16 particles with the Gaussian core exp(−4r²) in a periodic 3D cell

16 identical classical particles lie in a periodic cell of volume 16, which is a 1 : 1 : 2 box. They and their images interact by v(r) = exp(−4r²). Enclose e₀, the least value of the energy per particle e.

Bounds, including those on the frustration, are rounded outwards (lower ones down, upper ones up). Gaps come from the printed bounds.

The edges are 2, 2, 4, and the wave exp(2πik·x) with indices (n₁ n₂ n₃) has k² = q/16, where q = 4n₁² + 4n₂² + n₃². Take Ewald's split v = s + w with s = v and w = 0, as this Gaussian is narrow, and let a hat denote the Fourier transform. Then e = b + ½ Σ s(r) + ½ Σ m ŵ(k). The first sum is over a particle's partners and images, averaged over particles, and the second over k ≠ 0, with m = |Σ exp(2πik·x)|²/256. The constant is b = [ŵ(0) − w(0)]/2 = 0. Both sums are nonnegative, so e₀ ≥ 0.

A Bravais lattice fits if its reciprocal basis has integer indices with determinant ±16. The best found are:
basis | q | first three r (partners) | ½ Σ s | e, at most
(1 −1 −3) (1 0 4) (2 1 −1) | 17, 20, 21 | 1.038 (2), 1.097 (2), 1.118 (2) | 0.0410115 | 0.041012
(0 2 0) (2 −1 0) (1 0 4) | 16, 20, 20 | 1 (2), 1.118 (4), 1.146 (4) | 0.043742 | 0.04375
(0 0 4) (2 0 2) (1 2 1) | 16, 20, 21 | 1 (2), 1.118 (6), 1.225 (4) | 0.043744 | 0.04375
(0 0 4) (2 0 −1) (1 2 1) | 16, 17, 21 | 1 (2), 1.097 (2), 1.118 (4) | 0.044873 | 0.04488
The best of 304 numerical descents is lower by 0.001189. A particle's nearest partners average 2 at 1.07, 2 at 1.09, 2 at 1.12, 4 at 1.15 and 2 at 1.18, and its verified energy gives e₀ ≤ 0.039823.

Following Delsarte and Yudin, move a function g(x) = Σ g_k cos(2πk·x)/16 from the first sum to the second. Both stay nonnegative if g lies below s summed over images and g_k ≥ −ŵ(k), and the bound rises by [g₀ − g(0)]/2. Linear programs find g, and Taylor bounds on boxes prove the inequality. Gaps are relative to the 0.0398 between b and the upper bound. The relaxed (dual) optimum can give an unused wave an impossible m ≤ −0.002, and the first with k² < 5.5 is named.
q up to | waves | lower bound | gap | violated | seconds
5 | 16 | 0.0136 | 66% | m(1 0 2) = −0.43 | 0.3
9 | 38 | 0.03033 | 24% | m(1 1 2) = −0.33 | 0.5
17 | 76 | 0.03614 | 9.3% | m(0 0 5) = −0.058 | 0.95
37 | 240 | 0.03782 | 5.0% | m(3 0 2) = −0.16 | 1.2
57 | 482 | 0.038985 | 2.1% | m(4 1 0) = −0.028 | 2.1
77 | 732 | 0.039002 | 2.1% | m(4 0 4) = −0.050 | 2.0
So 0.039002 ≤ e₀ ≤ 0.039823.

Some waves of the best certificate, with m averaged over those related by symmetry (uncertified; 0 means zero within the solvers' tolerance):
indices | number | q | k | g_k | m, relaxed | m, trial
(0 0 1) | 2 | 1 | 0.250 | 0.207 | 0 | 0
(0 0 2) | 2 | 4 | 0.500 | 0.105 | 0 | 0
(1 0 0) | 4 | 4 | 0.500 | 0.103 | 0 | 0
(1 0 2) | 8 | 8 | 0.707 | 0.0341 | 0 | 0
(0 0 3) | 2 | 9 | 0.750 | 0.0275 | 0 | 0
(1 1 1) | 8 | 9 | 0.750 | 0.0247 | 0 | 0
(1 1 2) | 8 | 12 | 0.866 | 0.00760 | 0 | 0
(1 0 3) | 8 | 13 | 0.901 | 0.00531 | 0 | 0
(0 0 4) | 2 | 16 | 1.000 | 0.0021 | 0 | 0
(2 0 0) | 4 | 16 | 1.000 | 0 | 0.12 | 0.063
(1 1 3) | 8 | 17 | 1.031 | 0 | 0.11 | 0.16
(2 0 1) | 8 | 17 | 1.031 | 1.0×10⁻⁵ | 0 | 0
(1 0 4) | 8 | 20 | 1.118 | 0 | 0.30 | 0.34
(2 0 2) | 8 | 20 | 1.118 | 0 | 0.22 | 0.25
(2 1 0) | 8 | 20 | 1.118 | 0 | 0.18 | 0
(2 1 1) | 16 | 21 | 1.146 | 0 | 0.096 | 0.22
(1 1 4) | 8 | 24 | 1.225 | 0 | 0.20 | 0
(2 1 2) | 16 | 24 | 1.225 | 0 | 0.20 | 0.17
(0 0 5) | 2 | 25 | 1.250 | 0.0017 | 0 | 0
(2 0 3) | 8 | 25 | 1.250 | 0 | 0.038 | 0
(2 2 2) | 8 | 36 | 1.500 | 0.0013 | 0 | 0.063
Over all waves, and from unrounded values, the trial's ½ Σ (ŵ + g_k) m is 55% of the gap, with 39% from (2 2 2), and its pairs' s − g is the rest.

The infinite fcc crystal has e = 0.038984. This cell provably frustrates it, by between 1.8×10⁻⁵ and 0.00084 per particle.